Two coupled potential curves

(a) A particle on the line with two internal states has H = −d²/dx² + [[V₁, C], [C, V₂]] (ħ²/2m = 1), with V₁ = x², V₂ = 9x² − 6x + 1 and C = x/2. Enclose its lowest energy E₀.
(b) As in (a), with V₂ = 9x² − 6x + 2.
(c) As in (a), with V₂ = 9x² − 6x + 4.

Bounds are rounded outwards (lower ones down, upper ones up). Gaps and percentages come from the rounded numbers as printed.

(a) Each channel obeys −d²/dx² ≥ W′ − W² with a W of its own. So with Uᵢ = Vᵢ + Wᵢ′ − Wᵢ², H ≥ E if U₁ > E and (U₁ − E)(U₂ − E) ≥ C² everywhere.

Take W₁ = W₂ = x, and E = 2/3. Then
  U₁ − E = 1/3
  U₂ − E = 8x² − 6x + 4/3
  (U₁ − E)(U₂ − E) − C² = 29x²/12 − 2x + 4/9 = (9/4)(x − 4/9)² + x²/6
so E₀ ≥ 2/3 > 0.666.

Take W₁ = x and W₂ = 2x − 1, and E = 11/12. Then
  U₁ − E = 1/12
  U₂ − E = 5x² − 2x + 13/12
  (U₁ − E)(U₂ − E) − C² = x²/6 − x/6 + 13/144 = (1/6)(x − 1/2)² + 7/144
so E₀ ≥ 11/12 > 0.916.

Upper bound. Put exp(−a(x − bᵢ)²/2) in channel i, with overlap exp(−a(b₁ − b₂)²/4). For a = 1, b₁ = 0 and b₂ = 1, the channels' energies are 1/2 + 1/2 = 1 and 1/2 + 9/2 + 4 = 9, and their coupling is e^(−1/4)/4. So E₀ ≤ 5 − √(4² + e^(−1/2)/16) < 0.996.

So 0.916 ≤ E₀ ≤ 0.996, a gap of 7.2% of the height above the lower adiabatic curve's minimum (1.11). Numerically (uncertified) E₀ ≈ 0.9838. On the same scale the lower bounds 0.666 and 0.916 miss it by 29% and 6.1%, and the upper by 1.1%.

(b) Take W₁ = x and W₂ = 3x/2 − 1, and E = 15/16. Then
  U₁ − E = 1/16
  U₂ − E = 27x²/4 − 3x + 25/16
  (U₁ − E)(U₂ − E) − C² = 11x²/64 − 3x/16 + 25/256 = (11/64)(x − 6/11)² + 131/2816
so E₀ ≥ 15/16 > 0.937.

For a = 1, b₁ = 0 and b₂ = 1, the channels' energies are 1/2 + 1/2 = 1 and 1/2 + 9/2 + 5 = 10, and their coupling is e^(−1/4)/4. So E₀ ≤ 11/2 − √((9/2)² + e^(−1/2)/16) < 0.996.

So 0.937 ≤ E₀ ≤ 0.996, a gap of 6.0% of the height above the lower adiabatic curve's minimum (0.987). Numerically (uncertified) E₀ ≈ 0.9868. On the same scale the lower bound misses it by 5.0%, and the upper by 0.93%.

(c) Take W₁ = x and W₂ = x − 1, and E = 19/20. Then
  U₁ − E = 1/20
  U₂ − E = 8x² − 4x + 61/20
  (U₁ − E)(U₂ − E) − C² = 3x²/20 − x/5 + 61/400 = (3/20)(x − 2/3)² + 103/1200
so E₀ ≥ 19/20 = 0.95.

For a = 1, b₁ = 0 and b₂ = 1, the channels' energies are 1/2 + 1/2 = 1 and 1/2 + 9/2 + 7 = 12, and their coupling is e^(−1/4)/4. So E₀ ≤ 13/2 − √((11/2)² + e^(−1/2)/16) < 0.997.

So 0.950 ≤ E₀ ≤ 0.997, a gap of 4.7% of the height above the lower adiabatic curve's minimum (0.990). Numerically (uncertified) E₀ ≈ 0.9900. On the same scale the lower bound misses it by 4.0%, and the upper by 0.71%.